Lower bounds from smaller clusters, for ⁷Li p̄ p̄ μ⁻

Four point charges move in continuous three-dimensional space, with H = Σ pᵢ²/2mᵢ + Σᵢ<ⱼ qᵢqⱼ/rᵢⱼ and ħ = 1. Particles 1 to 4 are ⁷Li, p̄, p̄, μ⁻, with charges +3, −1, −1, −1 and masses 61.84, 8.88, 8.88, 1 in muon masses, so that energies are in muonic hartree. Only Coulomb forces act, and nothing decays. E is the bottom of the spectrum, at zero total momentum, with identical particles symmetric in space. Labels such as 12 name groups of particles. Bound E by splitting H.

Bounds are rounded outwards (lower ones down, upper ones up), with each ν in the sums over pairs rounded down. Gaps, and percentages of them, come from the printed numbers.

If H is split into pieces, E is at least the sum of their ground energies. An attraction −g/r with kinetic energy νk²/2, where the momentum k is conjugate to the separation, has the ground energy −g²/(2ν). An isolated pair has ν = 1/mᵢ + 1/mⱼ:
attracting pairs | g | ν | energy alone
12, 13 | 3 | 1/61.84 + 1/8.88 | −34.94
14 | 3 | 1/61.84 + 1 | −4.428

Drop the repulsions (23, 24, 34) and divide each particle's kinetic energy equally among its attractions. Rounded down, the pairs get ν₁₂ = ν₁₃ = 0.1180; ν₁₄ = 1.005, so E ≥ −½[2 × 9/0.1180 + 9/1.005] ≥ −80.75. Better, particle 1 gives 0.5 to 12 and 0.5 to 13. Then ν₁₂ = ν₁₃ = 0.1206; ν₁₄ = 1, and E ≥ −½[2 × 9/0.1206 + 9/1] ≥ −79.13.

At zero total momentum p₁ can be eliminated, and any combination Σcₙpₙ with cⱼ − cᵢ = 1 (and c₁ = 0) is conjugate to the separation of i and j. A semidefinite program picks
k₁₂ = p₂ + 0.063p₃ + 0.106p₄, ν₁₂ = 0.1281
k₁₃ = 0.063p₂ + p₃ + 0.106p₄, ν₁₃ = 0.1281
k₁₄ = 0.002p₂ + 0.002p₃ + p₄, ν₁₄ = 1.012
To three decimals, Σνk² is 0.129p₂² + 0.129p₃² + 1.015p₄² + 0.032p₂·p₃ + 0.033p₂·p₄ + 0.033p₃·p₄, and twice the kinetic energy is 0.129p₂² + 0.129p₃² + 1.016p₄² + 0.032p₂·p₃ + 0.032p₂·p₄ + 0.032p₃·p₄. Unrounded, the latter minus the former is positive semidefinite. So E ≥ −½[2 × 9/0.1281 + 9/1.012] ≥ −74.71.

A triple can also keep part of a repulsion. Each takes a positive part of the kinetic form, which fixes its three ν (rounded here, with their shares of the isolated values; the rest of each is spent in triples that lack that pair). Its energy is at least inf (hφ)/φ for its Hamiltonian h and any φ > 0 (Barta). Here log φ is a polynomial of 255 terms in compactified distances, and Bernstein expansions verify the infimum. With optimized shares:
123: potential −2.82/r₁₂ − 2.82/r₁₃ + 1/r₂₃, with ν₁₂ = 0.1205 (94%), ν₁₃ = 0.1205 (94%), ν₂₃ = 0.2089 (93%). Its pair 12 alone would have −33.00, and the triple is above −52.590.
124 (and likewise 134): potential −0.18/r₁₂ − 1.5/r₁₄ + 1/r₂₄, with ν₁₂ = 0.008240 (6.4%), ν₁₄ = 0.507126 (50%), ν₂₄ = 0.506289 (46%). Its pair 14 alone would have −2.218, and the triple is above −2.713, by a smaller φ of 107 terms.
So E ≥ −52.590 − 2 × 2.713 ≥ −58.02.

From above, 200 correlated Gaussians give E ≤ −56.90, in ball arithmetic. Relative to that energy:
pieces | E ≥ | gap | seconds
pairs, equal shares | −80.75 | 42% | –
pairs, tuned shares | −79.13 | 39% | –
pairs, mixed momenta | −74.71 | 31% | 0.03
triples | −58.02 | 2.0% | 120
Thus −58.02 ≤ E ≤ −56.90, from the row for triples. Triples close 94% of the gap that pairs leave.

The rest is uncertified. The triples' own trial energies add up to −56.93, so up to about 97% of their gap comes from bounding them, and the rest from the splitting. With the repulsions dropped, the best triples would give about −74.6. In the Gaussian state the repulsion is 12.4 (23) and 2.02 (24, 34), or 81% of the pairs' gap of 17.81. Each triple's mean in that state exceeds its bound. The last column is the loss, relative to |E|, of the best splitting without that triple and its copies.
triple | mean | excess, over all copies | loss without it
123 | −52.498 | 0.092 | 24%
124 (×2) | −2.204 | 1.018 | 6.9%

The relaxations' optimal ⟨1/r⟩, beside the Gaussian state's:
pairs | coupling | pairs' optimum | triples' optimum | Gaussians
12, 13 | −3 | 23.4 | 21 | 20.9
14 | −3 | 2.96 | 1.0 | 1.02
23 | +1 | dropped | 12 | 12.4
24, 34 | +1 | dropped | 1.0 | 1.01